A spin glass with unequal bonds on the simple cubic lattice, repeating every 27 sites

The infinite simple cubic lattice consists of the integer points (x, y, z), with metric R² = x² + y² + z². Spins σ = ±1 have H = −Σ J σσ′, with bonds on the pairs at R² = 1. The couplings have periods (3,0,0), (0,3,0) and (0,0,3). A cell's sites are a (0,0,0), b (1,0,0), c (2,0,0), d (0,1,0), e (1,1,0), f (2,1,0), g (0,2,0), h (1,2,0), i (2,2,0), j (0,0,1), k (1,0,1), l (2,0,1), m (0,1,1), n (1,1,1), o (2,1,1), p (0,2,1), q (1,2,1), r (2,2,1), s (0,0,2), t (1,0,2), u (2,0,2), v (0,1,2), w (1,1,2), x (2,1,2), y (0,2,2), z (1,2,2), A (2,2,2). Two letters name a bond, which may cross into the next cell. Unless listed, J = 1.

Sample 1: J = −1 on bh, dm, iA, kt, lr, rA, yz; J = −2 on ab, df, fi; J = 2 on bc, cf, de, dv, hz, ir, lu, mn, sv, sy, tw, vw, wx, xA, zA; J = −3 on gy; J = 3 on as, ew, gp, mo, no, ox, qr, su, tu, yA.
Sample 2: J = −1 on ad, bc, kn, tu; J = −2 on ef, gp, hq, or, su; J = 2 on ac, bk, dv, ew, fi, ir, kl, mn, pq, py, sv, tw, xA; J = −3 on cl, gh, gi, gy, ux; J = 3 on de, df, dm, hi, hz, iA, jl, js, lu, pr, qr, vy, wx.
Sample 3: J = −1 on ac, df, jl, kt, lr, pq, tu, vw, wz; J = −2 on fo; J = 2 on ad, bc, cf, cu, dg, eh, en, gp, jk, jm, kq, lu, mn, mo, or, ox, sy, tw, wx; J = −3 on aj, de, py; J = 3 on bh, bk, dv, gy, ir, iA, rA, tz, uA, vx, yz.
Sample 4: J = −1 on as, be, bh, bt, cl, de, eh, ew, gp, jl, jp, or, pq, st, vx, zA; J = −2 on hq, jk, mv; J = 2 on ab, ag, dg, dm, gh, iA, lo, no, rA, sv, sy; J = −3 on fx, mp, su, wz; J = 3 on ad, ef, gy, kn, kt, nw, tu, tz, vy, wx.

Bound each sample's ground-state energy per cell, E₀, over all configurations of the infinite lattice.

Per cell, E = −S + 2W, where S is the sum of the strengths |J|, and W is that sum over the broken (positive) terms. A loop with a negative product of J is frustrated: it must break a bond. If such loops are weighted so that those through each term add to at most its strength, their total weight is at most W. Those tried here repeat no letter, and loops must close in the infinite lattice.

Sample 1 has S = 121. Its shortest candidates have 4 terms (abed, abkj, abts, acfd, admj, agys, bcih, bhqk, bhzt, ciAu, cirl, denm, dfxv, dgpm, dgyv, efih, firo, hiAz, jkts, jlrp, klrq, klut, knwt, kqzt, orAx, pqzy, prAy, qrAz, stzy, vwzy), and the best weights give W ≥ 14. Breaking ad, ag, bk, bt, cu, dg, en, fo, fx, hi, kt, lr, rA, yz in every cell would pay for these, but gives ajmdvs no break. Allowing up to 6 terms (306 candidates) gives 16.
The certificate puts weight 1 on agys, abts, acfd, bhqk, ciAu, dgyv, denm, dfxv, efih, firo, jlrp, klut, abewvs, ghzqpy, nqrAzw, svwtzy. So E₀ ≥ −121 + 2·16 = −89.
Setting σ = +1 on the whole cell breaks ab, bh, df, dm, fi, gy, iA, kt, lr, rA, yz, so W = 16 and E₀ = −89. The shortest loops proved 88% of W.

Sample 2 has S = 135. Its shortest candidates have 4 terms (abed, abhg, acfd, acig, aclj, acus, admj, advs, agpj, agys, bcih, benk, bhqk, cfol, cfxu, cirl, dehg, dfig, dgpm, dgyv, efih, efon, efxw, ehqn, firo, ghqp, hirq, jknm, jlus, klon, klut, knwt, loxu, morp, norq, orAx, suAy, tuAz), and the best weights give W ≥ 33/2. Breaking ad, ag, aj, ci, dg, eh, fx, hq, kn, su, tu in every cell and fo, lo, mo, no, or, ox in 1/2 of the cells would pay for these, but gives abkjlc no break. Allowing up to 6 terms (300 candidates) gives 17.
The certificate puts weight 2 on ghqp, jlus; 1 on agys, abed, aclj, bcih, cfxu, dfig, efon, efih, jknm, klut, morp, orAx, twxuAz. So E₀ ≥ −135 + 2·17 = −101.
Setting σ = +1 only on a, c, g, u breaks ab, aj, as, cf, ci, dg, ef, hq, kn, lu, or, uA, so W = 17 and E₀ = −101. The shortest loops proved 97% of W.

Sample 3 has S = 129. Its shortest candidates have 4 terms (abed, abkj, acig, aclj, acus, admj, agpj, bcut, cfol, cirl, dehg, denm, dfig, dfxv, efon, ehzw, firo, ghqp, jkqp, jkts, jlom, jlus, jpys, klrq, knwt, kqzt, lrAu, mnqp, mnwv, mpyv, nqzw, prAy, stwv, tuAz, tuxw, wxAz), and the best weights give W ≥ 16. Breaking ab, ac, df, dm, fo, gh, jl, jp, kt, lr, mp, pr, tu, vw, wz in every cell would pay for these, but gives ajkbts no break. Allowing up to 6 terms (338 candidates) gives 20.
The certificate puts weight 1 on abkj, dehg, dfxv, firo, wxAz, ajkbts, acuxvd, dewnmv, girAyp, svwtzy; 1/2 on admj, agpj, cirl, denm, efon, jpys, jlus, jlom, kqzt, klrq, mnqp, dehzyg, eforqh, gpqhzy, knoxwt, klutzq, loxwtu, moxvyp, orpyvx, prAusy. So E₀ ≥ −129 + 2·20 = −89.
Setting σ = +1 on the whole cell breaks ac, aj, de, df, fo, jl, kt, lr, pq, py, tu, vw, wz, so W = 20 and E₀ = −89. The shortest loops proved 80% of W.

Sample 4 has S = 123. Its shortest candidates have 4 terms (abhg, abkj, abts, advs, agys, bcfe, bcih, bclk, bcut, benk, bewt, cfol, cfxu, cirl, denm, efih, ehzw, fiAx, firo, ghqp, girp, hiAz, hirq, jknm, jkqp, jlom, jmvs, jpys, mnwv, norq, nqzw, orAx, pqzy, qrAz, stwv, stzy, suAy, tuAz, vwzy, vxAy), and the best weights give W ≥ 16. Breaking bh, bk, bt, cf, de, dv, eh, ir, jm, nq, pq, sy, vw, xA, zA in every cell would pay for these, but gives admvsj no break. Allowing up to 6 terms (332 candidates) gives 18.
The certificate puts weight 1 on advs, abhg, benk, cfxu, fiAx, girp, jpys, jknm, nqzw, stwv, admolj, aclofd, bciAut, dghqpm, dewzyg, efxwzh, kqrAzt, lrAysu. So E₀ ≥ −123 + 2·18 = −87.
Setting σ = +1 only on a, b, c, j, p, q, r, s, v, y, z, A, and reversing all spins with each step of (0,3,0) or (0,0,3), breaks ad, bh, bk, bt, cf, de, eh, ir, jm, nq, pq, sy, vw, xA, zA, so W = 18 and E₀ = −87. The shortest loops proved 89% of W. A ground state can break terms with spare strength only at zero density, and here these are ab, ag, ef, gy, hi, hq, jk, kl, kn, kt, mp, mv, no, nw, or, ox, su, tu, tz, vx, vy, wx.

All this took 3 s.